Spectral gap of a quantum graph with twelve vertices and 17 wires

The wires are AC, AF, BE, EG, HI of length 1; AG, CJ, HK of length 2; AB, EF, IL of length 3; BD, CG, DF, DI, EH, FG of length 4. The Hamiltonian is −d²/dx², with ψ continuous and outgoing slopes that add up to zero at each vertex, so λ₁ = 0. Bound the gap λ₂. How far does it fall when a wire is cut at its midpoint?

Bounds are rounded outwards (lower ones down, upper ones up). Percentages and ratios come from the printed bounds.

Cutting CJ, HK or IL disconnects the graph, so rearrangement compares it only with an interval of the same length 44 (Nicaise): λ₂ ≥ π²/1936 ≥ 0.00509.

From above, take ψ linear on each wire, with A = −4, B = −2, C = −5, D = 2, E = −2, F = −4, G = −4, H = 8, I = 9, J = −6, K = 9, L = 12.

wire | ℓ | ∫ψ′² | ∫ψ | ∫ψ²
AB | 3 | 4/3 | −9 | 28
AC | 1 | 1 | −9/2 | 61/3
AF | 1 | 0 | −4 | 16
AG | 2 | 0 | −8 | 32
BD | 4 | 4 | 0 | 16/3
BE | 1 | 0 | −2 | 4
CG | 4 | 1/4 | −18 | 244/3
CJ | 2 | 1/2 | −11 | 182/3
DF | 4 | 9 | −4 | 16
DI | 4 | 49/4 | 22 | 412/3
EF | 3 | 4/3 | −9 | 28
EG | 1 | 4 | −3 | 28/3
EH | 4 | 25 | 12 | 208/3
FG | 4 | 0 | −16 | 64
HI | 1 | 1 | 17/2 | 217/3
HK | 2 | 1/2 | 17 | 434/3
IL | 3 | 3 | 63/2 | 333
all | 44 | 379/6 | 5/2 | 3365/3

With its mean removed, λ₂ ≤ (379/6)/(3365/3 − (5/2)²/44) = 33352/592165 ≤ 0.05633.

On all such functions, ∫ψ′² − 0.054∫ψ² has the diagonal (2.707, 1.439, 1.624, 0.534, 2.421, 1.617, 1.802, 1.624, 1.439, 0.464, 0.464, 0.2793) and the off-diagonals −1.009 for ℓ = 1, −0.518 for ℓ = 2, −0.3603 for ℓ = 3 and −0.286 for ℓ = 4. Of its pivots 2.71, 1.39, 1.23, 0.475, 1.59, 0.637, −1.15, 1.69, 0.926, 0.381, 0.185, 0.010, one is negative, so these functions' gap exceeds 0.054. The rest of a general ψ vanishes at the vertices, adds its energy without a cross term, and costs at least π²/16. By Cauchy–Schwarz, 1/λ₂ ≤ 1/0.054 + 16/π², so λ₂ ≥ 0.04965. Dividing the wires into equal elements, the same two arguments give:

length | nodes | lower | upper | width/upper | time
1 | 39 | 0.05312 | 0.05341 | 0.54% | 4 ms
1/2 | 83 | 0.053160 | 0.053233 | 0.14% | 8 ms
1/4 | 171 | 0.053170 | 0.053189 | 0.036% | 30 ms
1/8 | 347 | 0.0531728 | 0.0531774 | 0.0087% | 0.1 s

On a wire of length ℓ, a solution of energy k² is fixed by its end values, which allows an exact count. The number of levels below k² is Σ⌊kℓ/π⌋ plus the number of negative Gaussian pivots of the vertex matrix with diagonal Σ cot kℓ and off-diagonals −1/sin kℓ.

Here every kℓ is below π, so only the pivots count.

k | pivots, A to L | count
0.23059 | 11.7, 6.02, 5.34, 2.01, 6.84, 2.64, −5.71, 7.28, 3.94, 1.61, 0.789, 7.5×10⁻⁵ | 1
0.2306 | 11.7, 6.01, 5.34, 2.01, 6.84, 2.64, −5.71, 7.28, 3.94, 1.61, 0.789, −0.00010 | 2

The count alone gives 0.0531717 ≤ λ₂ ≤ 0.0531764, and its lower bound is 10 times the first one. The elements' best lower bound is sharper, so in all 0.0531728 ≤ λ₂ ≤ 0.0531764.

A cut only removes a constraint, so it cannot raise λ₂. The same count is repeated for each wire that lies on a loop.

cut | trial ψ at its vertices | new λ₂ ≥ | new λ₂ ≤ | change of midpoint
EH | −2, 8 | 0.021509 | 0.021510 | −60%
DI | 2, 9 | 0.027093 | 0.027094 | −49%
DF | 2, −4 | 0.039500 | 0.039501 | −26%
BD | −2, 2 | 0.044443 | 0.044445 | −16%
AB | −4, −2 | 0.050634 | 0.050635 | −4.8%
EF | −2, −4 | 0.052088 | 0.052089 | −2.0%
EG | −2, −4 | 0.043582 | 0.043583 | −18%
AC | −4, −5 | 0.044435 | 0.044437 | −16%
CG | −5, −4 | 0.052326 | 0.052327 | −1.6%
HI | 8, 9 | 0.031623 | 0.031624 | −41%
AF | −4, −4 | 0.050925 | 0.050926 | −4.2%
AG | −4, −4 | 0.052992 | 0.052993 | −0.34%
BE | −2, −2 | 0.053103 | 0.053104 | −0.13%
FG | −4, −4 | 0.053143 | 0.053144 | −0.06%

Among these, the largest fall is 60%, for EH.